Ground state of 5 particles with the Yukawa repulsion exp(−r)/r on a ring torus

5 identical classical particles lie on the torus (ρ − 1.5)² + z² = 1 (ρ is the distance from the z axis). Each of the 10 pairs adds v = exp(−r)/r, with r the straight-line distance. Enclose the lowest energy E₀ over all configurations.

Bounds are rounded outwards (lower ones down, upper ones up). Gaps come from the printed bounds.

The tangent in r² at r = 3.95 gives v ≥ 0.016939 − 0.00077326r² (rounded outwards). All points lie in a ball of squared radius 6.25, so Σ_pairs r² ≤ 156.25, and E₀ ≥ 0.0485. A regular 5-gon at ρ = 2.5 has the distances 2.939, 4.755. Unrounded, they give v = 0.01800743, 0.001809800, so E₀ ≤ 0.099087.

The best of 600 numerical descents (point group D5h), with its particles grouped by place on the meridian, and with distances and energies from the unrounded positions:
particles | ρ | z | azimuths φ (°) | nearest r | Σv within
5 | 2.5 | 0 | 0 72 144 216 288 | 2.939 | 0.0990862
The total, verified and rounded up, gives E₀ ≤ 0.099087.

Let K(x, x′) = Σ_m K_m(s, s′) cos m(φ − φ′), s being the place on the meridian. If each K_m is a positive semidefinite form in a few functions of s, then Σ_ij K, with i = j included, is a sum of squares. Subtracting it and sharing the one-body terms among the pairs gives E₀ ≥ 10 min [v − 2K(x, x′) + W(x) + W(x′)] with W = −K(x, x)/4. With functions adapted to the trial configuration above, a semidefinite program picks K at sampled positions, and the minimum is then bounded rigorously on small cells that cover all positions. Its dual, the relaxed optimum, is a pair distribution that no configuration need have. The table gives its (uncertified) particle count and mean z. Gaps are relative to 5a|v′(a)| = 0.354, with a = 2.94 the median nearest distance.
functions for m = 0, 1, … | relaxed optimum | lower bound | gap | seconds
2 1 | 5 at ≈0 | 0.0485 | 14% | 4.7
4 1 1 | 5 at ≈0 | 0.0837 | 4.3% | 5.7
4 3 2 1 1 | 5 at ≈0 | 0.099075 | 0.0034% | 8.5

A harmonic costs nothing on a thin ring where its own sum vanishes. On the trial's largest row, the unrounded angles give Σ_ij cos m(φ − φ′) = 0 for m = 1 to 4. Most of the best kernel's gap of 1.2×10⁻⁵ is lost in passing from sampled positions to whole cells.

In all, 0.099075 ≤ E₀ ≤ 0.099087, a gap of 0.0034% against the tangent's 14%.